Raising a lower bound with dressed operators: 9 electrons in 6 orbitals of the ozonide ion

The ozonide ion (O₃⁻, SMILES [O]O[O-], with its heavy atoms numbered from the left). It lies in the yz plane. Bond lengths in Å: O1–O2, O2–O3 1.33. We keep 9 electrons in 6 localized ROHF/6-31G orbitals of the doublet, and freeze the other 16. Filled in the mean field: 1 = σ(O1–O2), 2 = πx(O1–O2), 3 = πx(O2–O3), 4 = p(O3). Half filled: 5 = πx*(O1–O2–O3). Empty: 6 = σ*(O1–O2).

Let a_p and b_p remove an up and a down electron from orbital p, and E_pq = a_p†a_q + b_p†b_q. Then H = Σ h_pq E_pq + ½ Σ (pq|rs) (E_pq E_rs − δ_qr E_ps) is defined by these rounded integrals, with h_pq = h_qp and (pq|rs) = (qp|rs) = (rs|pq). Any others are set to zero. That can drop small repulsion integrals. With that and the rounding, this H is only a model of the active space. Energies are in millihartree.
h11 = −4641, h22 = −3497, h33 = −3812, h44 = −3728, h55 = −3654, h66 = −3492, h14 = −56, h16 = 239, h23 = −169, h25 = 290, h35 = 77, h46 = −8
(11|11) = 821, (11|22) = 568, (11|33) = 379, (11|44) = 312, (11|55) = 559, (11|66) = 728, (22|22) = 609, (22|33) = 305, (22|44) = 262, (22|55) = 462, (22|66) = 599, (33|33) = 609, (33|44) = 606, (33|55) = 462, (33|66) = 345, (44|44) = 770, (44|55) = 403, (44|66) = 293, (55|55) = 554, (55|66) = 522, (66|66) = 739
(12|12) = 40, (15|15) = 27, (16|16) = 213, (23|23) = 29, (25|25) = 139, (26|26) = 28, (34|34) = 29, (35|35) = 139, (46|46) = 12, (56|56) = 25
(11|16) = −70, (11|23) = 48, (11|25) = −27, (11|35) = −132, (11|46) = −33, (22|14) = −16, (22|16) = 80, (22|25) = 100, (22|35) = −92, (22|46) = −34, (33|16) = −73, (33|25) = −92, (33|35) = 100, (33|46) = 35, (44|16) = −47, (44|23) = −26, (44|25) = −71, (44|35) = 150, (44|46) = 59, (55|16) = −87, (55|23) = 42, (55|25) = −75, (55|35) = −75, (66|14) = −17, (66|16) = 31, (66|23) = 20, (66|25) = 42, (66|35) = −116, (66|46) = −41
(12|13) = 12, (12|15) = −14, (12|26) = 13, (12|56) = 27, (13|15) = −15, (14|16) = −18, (14|25) = −14, (15|26) = 18, (15|56) = −16, (16|23) = −52, (16|25) = 135, (16|35) = 35, (16|46) = −16, (23|25) = −47, (23|35) = −47, (25|35) = 14, (25|46) = −16, (34|45) = 16, (35|46) = 29

E₀ is the lowest energy of this finite-basis H for 9 electrons with total spin 1/2. ⟨H⟩ is linear in the moments γ_pq = ⟨E_pq⟩ and Γ(pq|rs) = ⟨E_pq E_rs⟩ − δ_qr γ_ps, the spin-free one- and two-electron reduced density matrices (RDMs). As H is real, we can take the state to be real, with γ_pq = γ_qp and Γ(pq|rs) = Γ(rs|pq) = Γ(qp|sr). Minimizing ⟨H⟩ over all values of the moments that meet a chosen set of necessary conditions is a semidefinite program, and gives a lower bound (the variational 2-RDM method, or bootstrap).

Our operators are the excitations E_pq, the triplet excitations M_pq = √6 b_p†a_q, the singlet pairs S_pq = b_q a_p + b_p a_q, the triplet pairs T_pq = √6 a_q a_p, the hole pairs S† and T†, and c_p = √2 a_p and c†. The square roots only clear fractions. Averaging a state over all directions of its spin leaves γ and Γ unchanged, so we always do so, for trial states too. Then γ and Γ determine the averages of our operators' products, through ⟨a_p†a_q⟩ = γ_pq/2, ⟨a_p†b_r†b_s a_q⟩ = [2Γ(pq|rs) + Γ(ps|rq)]/6 and ⟨a_p†a_r†a_s a_q⟩ = [Γ(pq|rs) − Γ(ps|rq)]/6, and the same with a and b exchanged.

The N-representability conditions that we impose are:
- Sum rules, two for the number of electrons and one for the total spin: Σ γ_pp = 9, Σ_r Γ(pq|rr) = 8γ_pq and Σ Γ(pq|qp) = −24.
- The square O†O has ⟨O†O⟩ ≥ 0 for every real combination O of the operators in a chosen basis, so that their moment matrix ⟨A†B⟩ is positive semidefinite. It has a block for each type of operator, and the constant 1 counts as type E. Complete blocks give the P (S, T), Q (S†, T†) and G (E, M) conditions.

For a cubic operator O, the three-body terms cancel in the anticommutator {O†, O} = O†O + OO†, which we take as its square. So ⟨{O†, O}⟩ ≥ 0 is one more condition on the same moments (Erdahl). Cubic operators in the basis get blocks of their own, with entries ⟨{A†, B}⟩. The blocks Ec and Ma hold the products E_pq c_r (spin 1/2) and M_pq a_r (spin 3/2), and if complete they give the T2 condition. Sc and Ta hold S_pq c_r (spin 1/2) and T_pq a_r (spin 3/2), and give T1. Not all are independent, as S_pq c_r + S_qr c_p + S_rp c_q = 0.

This H is small enough to diagonalize, so we do that first. To make a trial state, we take the main kets of the exact lowest state, and optimize and round their amplitudes. This trial state, which we don't normalize, gives an upper bound. In its kets, pq creates the singlet pair a_p†b_q† + a_q†b_p†, pp creates a_p†b_p†, and a lone p creates a_p†.
ψ = 500|11 22 33 44 5⟩ + 64|11 33 44 55 2⟩ − 47|22 33 44 66 5⟩ + 44|16 33 44 55 2⟩ − 27|11 22 44 55 3⟩ − 20|11 33 46 55 2⟩ + 16|16 22 33 44 5⟩ − 15|11 22 33 46 5⟩ + 14|11 22 46 55 3⟩ − 13|11 33 44 66 5⟩ − 10|12 33 44 55 6⟩ − 7|14 22 33 66 5⟩ + 6|15 22 33 44 6⟩ − 5|11 22 33 66 5⟩ + 5|16 22 44 55 3⟩ − 4|33 44 55 66 2⟩ − 3|11 33 44 66 2⟩ + 3|14 33 55 66 2⟩ + 2|11 22 55 66 3⟩ − 2|11 26 33 55 4⟩ − |11 33 55 66 2⟩ + |14 22 55 66 3⟩
Its energy is U ≈ −19252.002, and its correlation energy, counted from its first ket, is 50. The orbitals hold 1.96, 1.96, 2.00, 1.99, 1.04 and 0.05 electrons. By the gap we mean U minus the lower bound, and by a gain or loss a rise or fall of the lower bound. We also use E₀ to judge our progress and decide when to stop.

We start with every linear and quadratic operator in the basis. The bound is then −19255.01.

The solver's cost grows with the size of the moment matrix, so here we add dressed operators: fixed combinations of up to 6 terms, each of which takes only one row. To find candidates, we take the matrix that each cubic block would have if it were complete, as 1 − θ times its value at the minimizer plus θ times its value in ψ. We search it for small submatrices with a negative eigenvalue, and round the lowest eigenvectors of the most promising. There are three ways to use each: imposing only its own square, adding it to the basis as one operator, so that it can mix with the others in its block, and adding each of its terms separately. Each way includes the one before. At each step we try each candidate as one operator, and keep the one that gains most. Afterwards we compare the three ways for the winner and a random sample of the others. Choices are made before rounding, and ties or very near ties are broken arbitrarily. Gains, losses and computed bounds follow from the rounded gaps, so a very small gain or loss shows as zero. Moments, matrix entries, weights and other diagnostics are each rounded from unrounded values, so they can disagree in the last digits, or show as zero when small. Numbers are computed in floating point unless they are called proved. Proved bounds are rounded outwards, and the windows between them come from the printed numbers, as do percentages. By the minimizer we mean the optimal moments, taken near their analytic centre if they aren't unique.

The dual solution is a certificate: it writes ⟨H⟩ as the bound plus nonnegative terms, such as weighted squares. A term's slack is its value in ψ, so the slacks add up to the gap and show where the bound, or ψ, falls short. In a tight certificate, an operator's square can therefore have a large weight only if the operator nearly annihilates ψ. A certificate's split into squares isn't unique, so squares that we quote in different places can come from different splits. If a square averages to −v at the minimizer, forcing it up to zero should raise the bound by about kv²/2, where k is its stiffness. A new operator often gains more than that, since it allows other squares too. One extra solve gives the stiffness of every square: 1/k = gᵀ(∇²Φ)⁻¹g, where g is the gradient of that average with respect to the independent moments, and Φ = −μ Σ log det is the interior-point solver's barrier, summed over the blocks and scalar inequalities, at the central path's point with μ = gap/200.

Step 1. The gap is 3.01. We try 9 candidates, and show 5.
The off-diagonal moments that lower the minimizer's energy most, relative to ψ, are Γ(16|25) = −0.195 (−0.185 in ψ; coefficient 270 in ⟨H⟩, counting every term with this moment), Γ(16|16) = −0.189 (−0.180 in ψ; coefficient 213 in ⟨H⟩), Γ(11|35) = 0.109 (0.105 in ψ; coefficient −264 in ⟨H⟩) and γ25 = −0.1295 (−0.1281 in ψ; coefficient 580 in ⟨H⟩).
The minimizer has Γ(66|66) = 0.026 (0.019 in ψ) and Γ(44|66) = 0.094 (0.084 in ψ). For A = M61a6, B = M41a4, C = M21a2 and D = M51a2,
⟨{A†, A}⟩ = 3γ66 − Γ(11|66) − 2Γ(16|61) − 3Γ(66|66) = 0.0149
⟨{A†, B}⟩ = −Γ(44|66) − 2Γ(46|64) = −0.0194, ⟨{B†, B}⟩ = 3γ44 − Γ(11|44) − 2Γ(14|41) − 3Γ(44|44) = 0.020
⟨{A†, C}⟩ = −Γ(22|66) − 2Γ(26|62) = 0.018, ⟨{B†, C}⟩ = −Γ(22|44) − 2Γ(24|42) = −0.001, ⟨{C†, C}⟩ = 3γ22 − Γ(11|22) − 2Γ(12|21) − 3Γ(22|22) = 0.092
⟨{A†, D}⟩ = −Γ(25|66) − 2Γ(26|65) = −0.002, ⟨{B†, D}⟩ = −2Γ(24|45) − Γ(25|44) = 0.00, ⟨{C†, D}⟩ = 3γ25 − 2Γ(11|25) − Γ(12|51) − 3Γ(22|25) = 0.39, ⟨{D†, D}⟩ = 3γ55 + Γ(11|22) − 2Γ(11|55) − Γ(12|21) − Γ(15|51) − 2Γ(22|55) − Γ(25|52) = 2.87
So O = A + 0.7B − 0.4C + 0.05D has ⟨{O†, O}⟩ = −0.010, against 0.0045 in ψ.
θ | O | ⟨{O†, O}⟩ | in ψ | k | kv²/2 | gain from its square | as one operator | as separate terms
0 | E51c6 − 0.8 E56c1 − 0.4 E21c1 − 0.3 E54c6 + 0.1 E51c1 | −0.021 | 0.012 | 2000 | 0.44 | 0.41 | 0.41 | 0.46
0 | M61a6 + 0.7 M41a4 − 0.4 M21a2 + 0.05 M51a2 | −0.010 | 0.0045 | 3500 | 0.18 | 0.17 | 0.17 | 0.20
0 | M61a6 + 0.7 M41a4 − 0.2 M52a6 + 0.06 M55a6 − 0.04 M25a6 | −0.013 | 0.0059 | 3600 | 0.30 | 0.27 | 0.27 | 0.34
0 | S66c1 − 0.6 S25c6 + 0.6 S55c1 + 0.1 S25c1 − 0.05 S35c1 | −0.028 | 0.031 | 300 | 0.12 | 0.09 | 0.09 | 0.13
0.7 | S66c1 − 0.5 S25c6 + 0.3 S55c1 − 0.2 S66c4 + 0.08 S25c1 − 0.03 S35c1 | −0.020 | 0.0064 | 1100 | 0.22 | 0.13 | 0.13 | 0.14
We keep E51c6 − 0.8 E56c1 − 0.4 E21c1 − 0.3 E54c6 + 0.1 E51c1. To see why E21c1 and E51c1 go together, note that E21c1|11 33 44 55 2⟩ = E51c1|11 22 33 44 5⟩. These kets have amplitudes 64 and 500 in ψ, so they cancel in E21c1 − 0.13 E51c1. Its square averages to 0.021 in ψ, against 0.036 for E21c1 alone.

Step 2. The gap is 2.600. We try 11 candidates, and show 5.
Slack in each block or other part of the certificate, leaving out any that rounds to zero: E 1.37, M 0.21, S 0.13, S† 0.25, T† 0.30, Ec 0.34.
θ | O | ⟨{O†, O}⟩ | in ψ | k | kv²/2 | gain from its square | as one operator | as separate terms
0 | E66c6 − 0.87 E55c6 + 0.6 E65c5 + 0.44 E11c6 − 0.1 E25c6 − 0.1 E52c1 | −0.010 | 0.035 | 360 | 0.018 | 0.023 | 0.023 | 0.040
0 | M61a6 + 0.6 M41a4 − 0.3 M21a2 − 0.2 M64a6 + 0.04 M51a2 + 0.03 M55a6 | −0.0079 | 0.0038 | 1400 | 0.044 | 0.056 | 0.056 | 0.070
0.7 | M11a2 − 0.8 M42a4 − 0.8 M62a6 − 0.5 M11a5 + 0.43 M65a6 − 0.4 M44a5 | −0.0095 | 0.0015 | 2300 | 0.10 | 0.113 | 0.113 | 0.165
0 | M21a6 − 0.5 M51a6 + 0.4 M12a6 − 0.2 M24a6 − 0.05 M15a6 | −0.0050 | 0.0022 | 5800 | 0.073 | 0.104 | 0.104 | 0.115
0.7 | S66c1 − 0.25 S25c6 + 0.2 S55c1 − 0.15 S66c4 + 0.04 S25c1 + 0.02 S22c1 | −0.011 | 0.0042 | 2400 | 0.15 | 0.103 | 0.103 | 0.123
We keep M11a2 − 0.8 M42a4 − 0.8 M62a6 − 0.5 M11a5 + 0.43 M65a6 − 0.4 M44a5.

Step 3. The gap is 2.487. We try 14 candidates, and show 5.
Terms with most slack, taking at most one from each block: the square of E16 + 0.37 E25 + 0.22 E22 − 0.65 + … with weight 524 has 1.3; the square of E51c6 − 0.8 E56c1 − 0.4 E21c1 − 0.3 E54c6 + … with weight 21 has 0.27.
θ | O | ⟨{O†, O}⟩ | in ψ | k | kv²/2 | gain from its square | as one operator | as separate terms
0 | M12a6 − 0.3 M42a6 − 0.13 M15a6 + 0.1 M61a2 + 0.05 M45a6 + 0.03 M52a5 | −0.0054 | 0.0043 | 7500 | 0.11 | 0.142 | 0.211 | 0.291
0.7 | M51a6 − 0.9 M21a6 − 0.3 M11a2 + 0.03 M15a6 + 0.02 M61a2 | −0.010 | 0.0021 | 1500 | 0.075 | 0.072 | 0.090 | 0.225
0 | M11a6 − 0.2 M21a5 − 0.1 M52a6 + 0.07 M51a5 − 0.03 M51a2 | −0.0038 | 0.0065 | 11000 | 0.079 | 0.066 | 0.066 | 0.104
0 | S66c1 + 0.3 S55c1 − 0.2 S25c6 + 0.1 S25c1 − 0.1 S66c4 + 0.03 S22c1 | −0.012 | 0.012 | 1300 | 0.094 | 0.062 | 0.062 | 0.211
0 | S66c1 − 0.4 S25c6 + 0.3 S55c1 − 0.2 S66c4 + 0.1 S25c1 | −0.011 | 0.011 | 850 | 0.051 | 0.041 | 0.041 | 0.079
We keep M12a6 − 0.3 M42a6 − 0.13 M15a6 + 0.1 M61a2 + 0.05 M45a6 + 0.03 M52a5. Note that M12a6|22 33 44 66 5⟩ = M61a2|11 22 33 44 5⟩. These kets have amplitudes −47 and 500 in ψ, so they cancel in M12a6 + 0.094 M61a2. Its square averages to 0.052 in ψ, against 0.10 for M12a6 alone.

Step 4. The gap is 2.276. We try 12 candidates, and show 5.
The minimizer has Γ(11|25) = −0.260 (−0.250 in ψ; coefficient −54 in ⟨H⟩) and Γ(55|66) = 0.078 (0.069 in ψ). For A = M51a6, B = M21a6, C = M11a2 and D = M11a5,
⟨{A†, A}⟩ = 3γ55 − 2Γ(11|55) + Γ(11|66) − Γ(15|51) − Γ(16|61) − 2Γ(55|66) − Γ(56|65) = 0.0043
⟨{A†, B}⟩ = 3γ25 − 2Γ(11|25) − Γ(12|51) − 2Γ(25|66) − Γ(26|65) = 0.0056, ⟨{B†, B}⟩ = 3γ22 − 2Γ(11|22) + Γ(11|66) − Γ(12|21) − Γ(16|61) − 2Γ(22|66) − Γ(26|62) = 0.0086
⟨{A†, C}⟩ = −Γ(12|65) − 2Γ(15|62) = 0.0090, ⟨{B†, C}⟩ = −3Γ(12|62) = −0.005, ⟨{C†, C}⟩ = 3γ11 − 3Γ(11|11) − Γ(11|22) − 2Γ(12|21) = 0.050
⟨{A†, D}⟩ = −3Γ(15|65) = −0.007, ⟨{B†, D}⟩ = −2Γ(12|65) − Γ(15|62) = 0.009, ⟨{C†, D}⟩ = −Γ(11|25) − 2Γ(12|51) = 0.013, ⟨{D†, D}⟩ = 3γ11 − 3Γ(11|11) − Γ(11|55) − 2Γ(15|51) = 0.08
So O = A − 0.7B − 0.3C + 0.2D has ⟨{O†, O}⟩ = −0.0060, against 0.0036 in ψ.
θ | O | ⟨{O†, O}⟩ | in ψ | k | kv²/2 | gain from its square | as one operator | as separate terms
0 | E66c6 − 0.82 E55c6 + 0.5 E65c5 + 0.42 E11c6 − 0.12 E52c1 − 0.1 E25c6 | −0.0012 | 0.026 | 470 | <0.001 | 0.001 | 0.001 | 0.001
0 | M51a6 − 0.7 M21a6 − 0.3 M11a2 + 0.2 M11a5 | −0.0060 | 0.0036 | 1800 | 0.032 | 0.029 | 0.108 | 0.122
0 | M31a6 + 0.9 M51a6 − 0.2 M11a2 | −0.0029 | 0.0041 | 3700 | 0.016 | 0.018 | 0.101 | 0.111
0 | S66c1 − 0.3 S25c6 + 0.3 S55c1 − 0.2 S66c4 + 0.1 S25c1 + 0.02 S22c1 | −0.014 | 0.010 | 1200 | 0.12 | 0.072 | 0.072 | 0.138
0.7 | S66c1 + 0.2 S14c6 − 0.2 S66c4 + 0.07 S55c1 + 0.03 S22c1 | −0.0063 | 0.0016 | 3100 | 0.062 | 0.073 | 0.073 | 0.133
We keep M51a6 − 0.7 M21a6 − 0.3 M11a2 + 0.2 M11a5. Since M21a6 puts an electron into the nearly full πx(O1–O2), and its adjoint puts an electron into the nearly full σ(O1–O2), both nearly annihilate ψ, and its square averages to only 0.0090 there.

Step 5. The gap is 2.168. We try 9 candidates, and show 5.
The minimizer has γ66 = 0.051 (0.046 in ψ) and Γ(56|56) = −0.012 (−0.001 in ψ; coefficient 25 in ⟨H⟩). For A = S66c1, B = S55c1 and C = S22c1,
⟨{A†, A}⟩ = 8 − 4γ11 − 8γ66 + 4Γ(11|66) + 4Γ(66|66) = 0.0126
⟨{A†, B}⟩ = 4Γ(56|56) = −0.049, ⟨{B†, B}⟩ = 8 − 4γ11 − 8γ55 + 4Γ(11|55) + 4Γ(55|55) = 0.27
⟨{A†, C}⟩ = 4Γ(26|26) = −0.249, ⟨{B†, C}⟩ = 4Γ(25|25) = 0.00, ⟨{C†, C}⟩ = 8 − 4γ11 − 8γ22 + 4Γ(11|22) + 4Γ(22|22) = 7.60
So O = A + 0.2B + 0.03C has ⟨{O†, O}⟩ = −0.0043, against 0.011 in ψ.
θ | O | ⟨{O†, O}⟩ | in ψ | k | kv²/2 | gain from its square | as one operator | as separate terms
0 | M12a6 − 0.3 M42a6 − 0.13 M15a6 + 0.1 M61a2 + 0.05 M45a6 + 0.02 M62a4 | −0.0022 | 0.0018 | 9300 | 0.023 | 0.014 | 0.065 | 0.138
0 | S66c1 + 0.3 S55c1 + 0.2 S55c6 − 0.2 S66c4 + 0.1 S25c1 + 0.04 S22c1 | −0.013 | 0.013 | 960 | 0.081 | 0.060 | 0.060 | 0.114
0.7 | S66c1 − 0.16 S66c4 + 0.1 S14c6 + 0.07 S55c1 + 0.03 S22c1 + 0.006 S44c1 | −0.0044 | 0.0012 | 3300 | 0.032 | 0.049 | 0.049 | 0.115
0 | S66c1 + 0.2 S55c1 + 0.03 S22c1 | −0.0043 | 0.011 | 3400 | 0.031 | 0.035 | 0.035 | 0.052
0 | S66c2 + 0.3 S55c2 − 0.13 S66c5 + 0.1 S11c2 − 0.04 S22c5 | −0.0065 | 0.016 | 1600 | 0.034 | 0.027 | 0.027 | 0.040
We keep M12a6 − 0.3 M42a6 − 0.13 M15a6 + 0.1 M61a2 + 0.05 M45a6 + 0.02 M62a4. Since M42a6 puts an electron into the nearly full p(O3), and its adjoint puts an electron into the nearly full πx(O1–O2), both nearly annihilate ψ, and its square averages to only 0.081 there.

Step 6. The gap is 2.103. We try 9 candidates, and show 5.
The minimizer has γ66 = 0.050 (0.046 in ψ) and Γ(56|56) = −0.014 (−0.001 in ψ; coefficient 25 in ⟨H⟩). For A = S66c1, B = S55c1, C = S25c1 and D = S22c1,
⟨{A†, A}⟩ = 8 − 4γ11 − 8γ66 + 4Γ(11|66) + 4Γ(66|66) = 0.0144
⟨{A†, B}⟩ = 4Γ(56|56) = −0.056, ⟨{B†, B}⟩ = 8 − 4γ11 − 8γ55 + 4Γ(11|55) + 4Γ(55|55) = 0.260
⟨{A†, C}⟩ = 4Γ(26|56) = 0.046, ⟨{B†, C}⟩ = −4γ25 + 2Γ(11|25) + 4Γ(25|55) = −0.50, ⟨{C†, C}⟩ = 4 − 2γ11 − 2γ22 − 2γ55 + Γ(11|22) + Γ(11|55) + 2Γ(22|55) + 2Γ(25|52) = 1.97
⟨{A†, D}⟩ = 4Γ(26|26) = −0.25, ⟨{B†, D}⟩ = 4Γ(25|25) = 0.00, ⟨{C†, D}⟩ = −4γ25 + 2Γ(11|25) + 4Γ(22|25) = −0.50, ⟨{D†, D}⟩ = 8 − 4γ11 − 8γ22 + 4Γ(11|22) + 4Γ(22|22) = 7.61
So O = A + 0.3B + 0.07C + 0.04D has ⟨{O†, O}⟩ = −0.011, against 0.015 in ψ.
θ | O | ⟨{O†, O}⟩ | in ψ | k | kv²/2 | gain from its square | as one operator | as separate terms
0 | E34c4 + 0.2 E31c4 − 0.07 E24c4 + 0.064 E54c4 + 0.01 E51c4 + 0.007 E36c6 | −0.000070 | 0.000090 | 190000 | <0.001 | 0.001 | 0.010 | 0.041
0 | M21a6 − 0.7 M51a6 − 0.2 M24a6 − 0.04 M61a2 | −0.0028 | 0.0026 | 6400 | 0.025 | 0.034 | 0.086 | 0.098
0 | S66c1 + 0.3 S55c1 + 0.07 S25c1 + 0.04 S22c1 | −0.011 | 0.015 | 2100 | 0.13 | 0.072 | 0.072 | 0.087
0.7 | S66c1 − 0.17 S66c4 + 0.16 S14c6 + 0.11 S55c1 + 0.03 S22c1 + 0.02 S25c1 | −0.0062 | 0.0022 | 4100 | 0.079 | 0.099 | 0.099 | 0.127
0 | S66c2 + 0.4 S55c2 − 0.12 S66c5 + 0.1 S11c2 − 0.05 S22c5 | −0.0076 | 0.024 | 790 | 0.023 | 0.025 | 0.025 | 0.038
We keep S66c1 − 0.17 S66c4 + 0.16 S14c6 + 0.11 S55c1 + 0.03 S22c1 + 0.02 S25c1. Note that S66c1|11 33 44 66 5⟩ = S22c1|11 22 33 44 5⟩. These kets have amplitudes −13 and 500 in ψ, so they cancel in S66c1 + 0.026 S22c1. Its square averages to 0.0030 in ψ, against 0.0081 for S66c1 alone.

Step 7. The gap is 2.004. We try 10 candidates, and show 6.
The minimizer has Γ(66|66) = 0.025 (0.019 in ψ) and Γ(16|66) = −0.0088 (−0.0066 in ψ; coefficient 62 in ⟨H⟩). For A = M61a6, B = M11a6, C = M64a6 and D = M55a6,
⟨{A†, A}⟩ = 3γ66 − Γ(11|66) − 2Γ(16|61) − 3Γ(66|66) = 0.0163
⟨{A†, B}⟩ = 3γ16 − 3Γ(11|16) − 3Γ(16|66) = 0.0041, ⟨{B†, B}⟩ = 3γ11 − 3Γ(11|11) − Γ(11|66) − 2Γ(16|61) = 0.0070
⟨{A†, C}⟩ = −Γ(14|66) − 2Γ(16|64) = 0.0257, ⟨{B†, C}⟩ = −Γ(11|46) − 2Γ(14|61) = −0.0008, ⟨{C†, C}⟩ = 3γ66 − Γ(44|66) − 2Γ(46|64) − 3Γ(66|66) = 0.0566
⟨{A†, D}⟩ = −2Γ(15|56) − Γ(16|55) = −0.096, ⟨{B†, D}⟩ = −Γ(11|55) − 2Γ(15|51) = 0.014, ⟨{C†, D}⟩ = −2Γ(45|56) − Γ(46|55) = 0.030, ⟨{D†, D}⟩ = 3γ55 − 3Γ(55|55) − Γ(55|66) − 2Γ(56|65) = 2.85
So O = A − 0.6B − 0.5C + 0.04D has ⟨{O†, O}⟩ = −0.0031, against 0.013 in ψ.
θ | O | ⟨{O†, O}⟩ | in ψ | k | kv²/2 | gain from its square | as one operator | as separate terms
0 | E34c4 + 0.2 E31c4 − 0.07 E24c4 + 0.06 E54c4 + 0.01 E51c4 + 0.008 E36c6 | −0.000070 | 0.000092 | 210000 | 0.001 | 0.001 | 0.011 | 0.046
0 | M61a6 + 0.4 M41a4 − 0.3 M64a6 − 0.2 M52a6 + 0.06 M55a6 − 0.02 M25a6 | −0.0073 | 0.0061 | 2000 | 0.053 | 0.041 | 0.041 | 0.054
0 | M61a6 − 0.7 M11a6 − 0.5 M64a6 − 0.2 M22a6 + 0.04 M55a6 | −0.0067 | 0.011 | 1200 | 0.027 | 0.022 | 0.022 | 0.031
0 | M61a6 − 0.6 M11a6 − 0.5 M64a6 + 0.04 M55a6 | −0.0031 | 0.013 | 1100 | 0.005 | 0.003 | 0.003 | 0.004
0 | S66c1 + 0.3 S55c1 + 0.3 S55c6 − 0.2 S66c4 + 0.1 S25c1 + 0.04 S22c1 | −0.0085 | 0.014 | 350 | 0.013 | 0.009 | 0.032 | 0.036
0 | S66c1 + 0.3 S55c1 + 0.3 S55c6 + 0.1 S25c1 + 0.04 S22c1 | −0.0060 | 0.016 | 350 | 0.006 | 0.004 | 0.029 | 0.036
We keep M61a6 + 0.4 M41a4 − 0.3 M64a6 − 0.2 M52a6 + 0.06 M55a6 − 0.02 M25a6.

Step 8. The gap is 1.963. We try 9 candidates, and show 6.
The minimizer has Γ(33|66) = 0.098 (0.090 in ψ). For A = M31a6, B = M51a6 and C = M24a6,
⟨{A†, A}⟩ = 3γ33 − 2Γ(11|33) + Γ(11|66) − Γ(13|31) − Γ(16|61) − 2Γ(33|66) − Γ(36|63) = 0.00246
⟨{A†, B}⟩ = 3γ35 − 2Γ(11|35) − Γ(13|51) − 2Γ(35|66) − Γ(36|65) = −0.00445, ⟨{B†, B}⟩ = 3γ55 − 2Γ(11|55) + Γ(11|66) − Γ(15|51) − Γ(16|61) − 2Γ(55|66) − Γ(56|65) = 0.0082
⟨{A†, C}⟩ = −Γ(13|24) − 2Γ(14|23) = −0.0087, ⟨{B†, C}⟩ = −2Γ(14|25) − Γ(15|24) = 0.0083, ⟨{C†, C}⟩ = 3γ22 − 2Γ(22|44) − 2Γ(22|66) − Γ(24|42) − Γ(26|62) + Γ(44|66) − Γ(46|64) = 0.043
So O = A + 0.4B + 0.1C has ⟨{O†, O}⟩ = −0.00043, against 0.0022 in ψ.
θ | O | ⟨{O†, O}⟩ | in ψ | k | kv²/2 | gain from its square | as one operator | as separate terms
0 | E26c1 − 0.5 E21c6 − 0.5 E51c6 + 0.06 E54c1 + 0.04 E62c1 | −0.0036 | 0.0072 | 2900 | 0.019 | 0.023 | 0.030 | 0.069
0 | M11a6 − 0.2 M21a5 − 0.1 M52a6 + 0.05 M51a5 − 0.02 M51a2 + 0.02 M61a4 | −0.0024 | 0.0032 | 16000 | 0.046 | 0.035 | 0.064 | 0.098
0 | M11a6 − 0.2 M21a5 + 0.05 M51a5 − 0.02 M51a2 + 0.02 M61a4 | −0.0015 | 0.0024 | 26000 | 0.029 | 0.025 | 0.052 | 0.084
0 | M11a6 − 0.2 M21a5 − 0.15 M14a6 − 0.1 M52a6 + 0.05 M51a5 | −0.0011 | 0.0041 | 12000 | 0.007 | 0.009 | 0.056 | 0.068
0 | M31a6 + 0.7 M51a6 − 0.2 M21a6 − 0.1 M21a4 + 0.1 M65a6 | −0.0013 | 0.0033 | 5600 | 0.005 | 0.006 | 0.033 | 0.041
0 | M31a6 + 0.4 M51a6 + 0.1 M24a6 | −0.00043 | 0.0022 | 18000 | 0.002 | 0.003 | 0.046 | 0.063
We keep M11a6 − 0.2 M21a5 − 0.1 M52a6 + 0.05 M51a5 − 0.02 M51a2 + 0.02 M61a4.

Step 9. The gap is 1.899. We try 9 candidates, and show 5.
Slack by part: E 1.21, M 0.04, S† 0.13, T† 0.13, Ec 0.09, Ma 0.25, Sc 0.05.
The minimizer has Γ(33|66) = 0.098 (0.090 in ψ) and Γ(11|35) = 0.1078 (0.1050 in ψ; coefficient −264 in ⟨H⟩). For A = M31a6, B = M51a6, C = M11a2 and D = M15a6,
⟨{A†, A}⟩ = 3γ33 − 2Γ(11|33) + Γ(11|66) − Γ(13|31) − Γ(16|61) − 2Γ(33|66) − Γ(36|63) = 0.00235
⟨{A†, B}⟩ = 3γ35 − 2Γ(11|35) − Γ(13|51) − 2Γ(35|66) − Γ(36|65) = −0.00465, ⟨{B†, B}⟩ = 3γ55 − 2Γ(11|55) + Γ(11|66) − Γ(15|51) − Γ(16|61) − 2Γ(55|66) − Γ(56|65) = 0.0089
⟨{A†, C}⟩ = −Γ(12|63) − 2Γ(13|62) = 0.0007, ⟨{B†, C}⟩ = −Γ(12|65) − 2Γ(15|62) = 0.0059, ⟨{C†, C}⟩ = 3γ11 − 3Γ(11|11) − Γ(11|22) − 2Γ(12|21) = 0.049
⟨{A†, D}⟩ = −3Γ(13|15) = −0.003, ⟨{B†, D}⟩ = −3Γ(15|15) = −0.002, ⟨{C†, D}⟩ = Γ(15|26) − Γ(16|25) = 0.252, ⟨{D†, D}⟩ = 3γ11 − 2Γ(11|55) − 2Γ(11|66) − Γ(15|51) − Γ(16|61) + Γ(55|66) − Γ(56|65) = 2.87
So O = A + 0.6B − 0.2C + 0.02D has ⟨{O†, O}⟩ = −0.00080, against 0.0026 in ψ.
θ | O | ⟨{O†, O}⟩ | in ψ | k | kv²/2 | gain from its square | as one operator | as separate terms
0 | E26c1 − 0.5 E21c6 − 0.4 E51c6 + 0.04 E54c1 + 0.04 E62c1 − 0.03 E51c4 | −0.0032 | 0.0039 | 4400 | 0.023 | 0.027 | 0.028 | 0.072
0 | M61a6 + 0.8 M41a6 + 0.7 M41a4 − 0.3 M21a2 + 0.04 M51a2 + 0.02 M55a6 | −0.0033 | 0.0030 | 1800 | 0.010 | 0.010 | 0.034 | 0.107
0 | M61a6 + 0.9 M41a6 + 0.7 M41a4 − 0.3 M21a2 + 0.04 M51a2 | −0.0022 | 0.0032 | 1400 | 0.003 | 0.004 | 0.049 | 0.087
0 | M31a6 + 0.6 M51a6 − 0.2 M11a2 + 0.02 M15a6 | −0.00080 | 0.0026 | 6900 | 0.002 | 0.003 | 0.016 | 0.030
0 | S66c1 + 0.2 S55c1 + 0.2 S55c6 − 0.15 S66c4 + 0.07 S25c1 + 0.04 S22c1 | −0.00086 | 0.0071 | 1200 | <0.001 | 0.001 | 0.009 | 0.012
We keep M61a6 + 0.9 M41a6 + 0.7 M41a4 − 0.3 M21a2 + 0.04 M51a2. Note that M21a2|11 33 44 55 2⟩ = M51a2|11 22 33 44 5⟩. These kets have amplitudes 64 and 500 in ψ, so they cancel in M21a2 − 0.13 M51a2. Its square averages to 0.050 in ψ, against 0.10 for M21a2 alone.

Step 10. The gap is 1.850. We try 10 candidates, and show 5.
Terms with most slack: the square of E16 + 0.26 E25 + 0.17 E52 − 0.64 + … with weight 553 has 1.08.
The minimizer has Γ(11|25) = −0.260 (−0.250 in ψ; coefficient −54 in ⟨H⟩) and Γ(22|66) = 0.072 (0.067 in ψ). For A = M21a6, B = M51a6, C = M21a4 and D = M61a2,
⟨{A†, A}⟩ = 3γ22 − 2Γ(11|22) + Γ(11|66) − Γ(12|21) − Γ(16|61) − 2Γ(22|66) − Γ(26|62) = 0.0096
⟨{A†, B}⟩ = 3γ25 − 2Γ(11|25) − Γ(12|51) − 2Γ(25|66) − Γ(26|65) = 0.0054, ⟨{B†, B}⟩ = 3γ55 − 2Γ(11|55) + Γ(11|66) − Γ(15|51) − Γ(16|61) − 2Γ(55|66) − Γ(56|65) = 0.009
⟨{A†, C}⟩ = Γ(11|46) − Γ(14|61) − 2Γ(22|46) − Γ(24|62) = −0.0183, ⟨{B†, C}⟩ = −Γ(24|65) − 2Γ(25|64) = −0.008, ⟨{C†, C}⟩ = 3γ22 − 2Γ(11|22) + Γ(11|44) − Γ(12|21) − Γ(14|41) − 2Γ(22|44) − Γ(24|42) = 0.082
⟨{A†, D}⟩ = −3Γ(26|26) = 0.177, ⟨{B†, D}⟩ = −3Γ(26|56) = −0.033, ⟨{C†, D}⟩ = −3Γ(24|26) = 0.01, ⟨{D†, D}⟩ = 3γ66 + Γ(11|22) − 2Γ(11|66) − Γ(12|21) − Γ(16|61) − 2Γ(22|66) − Γ(26|62) = 5.74
So O = A − 0.4B + 0.2C − 0.03D has ⟨{O†, O}⟩ = −0.0024, against 0.00067 in ψ.
θ | O | ⟨{O†, O}⟩ | in ψ | k | kv²/2 | gain from its square | as one operator | as separate terms
0 | E56c1 − 0.8 E51c6 + 0.4 E21c1 + 0.3 E54c6 − 0.1 E51c1 + 0.04 E54c1 | −0.0051 | 0.0058 | 2700 | 0.035 | 0.021 | 0.033 | 0.036
0 | M21a6 − 0.6 M51a6 − 0.5 M31a6 + 0.2 M21a4 − 0.03 M61a2 + 0.02 M61a5 | −0.0046 | 0.0020 | 6600 | 0.070 | 0.079 | 0.081 | 0.144
0 | M21a6 − 0.4 M51a6 + 0.2 M21a4 − 0.03 M61a2 | −0.0024 | 0.00067 | 15000 | 0.043 | 0.055 | 0.070 | 0.086
0 | M31a6 − 0.5 M21a6 + 0.5 M51a6 + 0.2 M24a6 − 0.1 M12a6 | −0.0012 | 0.0035 | 7400 | 0.005 | 0.007 | 0.045 | 0.064
0 | S66c1 + 0.2 S55c1 + 0.16 S55c6 − 0.16 S66c4 + 0.07 S25c1 + 0.036 S22c1 | −0.00065 | 0.0063 | 1300 | <0.001 | 0.000 | 0.005 | 0.008
We keep M21a6 − 0.6 M51a6 − 0.5 M31a6 + 0.2 M21a4 − 0.03 M61a2 + 0.02 M61a5. Note that M21a6|11 33 44 66 5⟩ = −M61a2|11 22 33 44 5⟩. These kets have amplitudes −13 and 500 in ψ, so they cancel in M21a6 − 0.026 M61a2. Its square averages to 0.0052 in ψ, against 0.0090 for M21a6 alone.

Step 11. The gap is 1.769. We try 9 candidates, and show 5.
θ | O | ⟨{O†, O}⟩ | in ψ | k | kv²/2 | gain from its square | as one operator | as separate terms
0 | M11a6 − 0.2 M14a6 − 0.2 M21a5 + 0.1 M64a6 + 0.04 M51a5 − 0.02 M51a2 | −0.0010 | 0.0016 | 20000 | 0.010 | 0.007 | 0.031 | 0.051
0 | M11a6 − 0.2 M21a5 − 0.13 M14a6 + 0.04 M51a5 − 0.02 M51a2 | −0.00064 | 0.0018 | 23000 | 0.005 | 0.003 | 0.026 | 0.038
0 | M11a6 − 0.2 M14a6 + 0.12 M22a6 − 0.1 M21a2 + 0.1 M64a6 | −0.00036 | 0.0016 | 9900 | 0.001 | 0.001 | 0.024 | 0.060
0 | M31a6 + 0.6 M51a6 − 0.26 M11a2 + 0.02 M15a6 − 0.005 M61a2 | −0.00025 | 0.0028 | 6500 | <0.001 | 0.001 | 0.017 | 0.040
0 | S66c1 + 0.2 S55c1 + 0.2 S55c6 − 0.2 S66c4 + 0.09 S25c1 + 0.04 S22c1 | −0.0017 | 0.0072 | 1000 | 0.001 | 0.002 | 0.010 | 0.013
We keep M11a6 − 0.2 M14a6 − 0.2 M21a5 + 0.1 M64a6 + 0.04 M51a5 − 0.02 M51a2.

With 11 dressed operators, the bound is −19253.740 and the gap is 1.738. We stop here to keep the program small. The operators' squares alone would leave a gap of 2.020, and their separate terms (43 operators) would leave 1.533.
For comparison, a greedy search with up to 11 plain operators, which also adds many operators at once and prunes them, picks these, with the gap after each: E21c1, E51c1, E51c6, E54c6 and E56c1 → 2.550; E54c1 → 2.424; E26c6 → 2.379. It takes two more steps, to a gap of 2.331 with 9 operators added in all, but we undo them because they gain less per operator than this search's threshold for a last step, about 1.5% of the gap. For the dressed operators the threshold was 0.5%, so the comparison isn't on equal terms.

Completing every cubic block would leave a gap of 0.433.

The sum-of-squares certificate for the conditions that we chose, rounded to rational numbers and verified in exact arithmetic, proves E₀ ≥ −19253.740. These are some of its main squares:
weight | operator | slack
558 | E16 + 0.28 E25 + 0.17 E52 − 0.59 + … | 1.08
336 | T34† − 0.31 T45† − 0.13 T13† + 0.07 T36† + … | 0.003
183 | S12† + 0.41 S26† − 0.35 S15† + 0.08 S56† + … | 0.03
156 | E46 + 0.72 E35 + 0.14 E44 − 0.29 + … | 0.03
131 | S11† + 0.14 S14† − 0.12 S46† + 0.1 S66† + … | 0.02
105 | T45† + 0.45 T36† + 0.4 T15† + 0.22 T24† + … | 0.003

With the trial state, we have proved −19253.740 ≤ E₀ ≤ −19252.002, a window of 1.738, or 3.5% of ψ's correlation energy. Our earlier diagonalization gave E₀ ≈ −19252.064, so the lower bound is off by 1.676 and the upper by 0.062.